Making a bootstrap see the offset charge of a Cooper-pair box with Josephson energy −0.5 cos φ + cos 2φ + 0.5 sin 3φ

An island has H = 4(n − g)² + V in units of e²/2C, with V = −0.5 cos φ + cos 2φ + 0.5 sin 3φ and offset charge g = 0.2. The phase has period 2π, and n = −i d/dφ counts Cooper pairs, with no cut-off. Bound the ground energy E₀.

Bounds, including those on the charging energy, ε and the shift, are rounded outwards (lower ones down, upper ones up). Gaps and percentages come from the printed numbers.

The charging energy is 4n² − 1.6n + 0.16. With u = exp(iφ), n − g has the same commutators as n, so squares alone can't prove more than the ground energy at g = 0. But charges are integers, which makes P = n(n − 1) nonnegative.

Subtracting
  0.6n(n − 1)
leaves the charging energy 3.4n² − n + 0.16, which is at least 0.0864 for all real n. Its offset can only raise the energy, so E₀ ≥ 0.0864 + min ε, where ε is the local energy of any exp F under 3.4n² + V. Take
  F = 0.1 cos φ − 0.07 cos 2φ − 0.02 sin 3φ
  ∂F = −0.1 sin φ + 0.14 sin 2φ − 0.06 cos 3φ
  ε = −0.05644 − 0.1124 cos φ − 0.02856 sin φ + 0.065 cos 2φ + 0.0204 sin 2φ − 0.0476 cos 3φ − 0.112 sin 3φ + 0.03332 cos 4φ − 0.0204 sin 4φ + 0.02856 sin 5φ − 0.00612 cos 6φ
A sum of squares proves ε ≥ −0.26, so E₀ ≥ −0.1736.

Level L imposes ⟨O†O⟩ ≥ 0 on products of up to L of V's exponentials, or up to L − 1 and one charge, and ⟨O†PO⟩ ≥ 0 on products of up to L − 1. The duals are checked exactly. The gap is the distance to the best upper bound, relative to the shift E₀(g) − E₀(0) ≈ 0.154.

L | free moments | lower bound without P | with P | gap | seconds
1 | 20 | −0.098 | 0.013 | 0.52 | 0.03
2 | 56 | −0.060538 | 0.093466 | 5.0×10⁻⁴ | 0.3
3 | 92 | −0.06052555 | 0.09354366 | 1.3×10⁻⁷ | 2

A trial state with |n| ≤ 30 gives E₀ ≤ 0.09354368. At g = 0, the last bound without P and a similar trial state put E₀(0) in [−0.06052555, −0.06052554], so the shift lies in [0.15406920, 0.15406923]. At level 2 the heaviest term with P is about 1.6 O†PO, with O ≈ 1 − 0.2i + 0.1u − 0.1iu, rounded to tenths and without any smaller terms.

kept at level 2 (selected cases) | lower bound | part of the full gain
no P | −0.0606 | 0%
only ⟨P⟩ ≥ 0 | 0.0670 | 82.9%
everything | 0.0934 | 100%

The last optimum without P has ⟨n⟩ = g and ⟨n(n − 1)⟩ = −0.15, which no integer charge allows.

As the offset varies:

g | E₀, from level 2 and a trial state
0.1 | [−0.021901, −0.021861]
0.3 | [0.28281, 0.28297]
0.4 | [0.53344, 0.53391]
0.5 | [0.7211, 0.7277]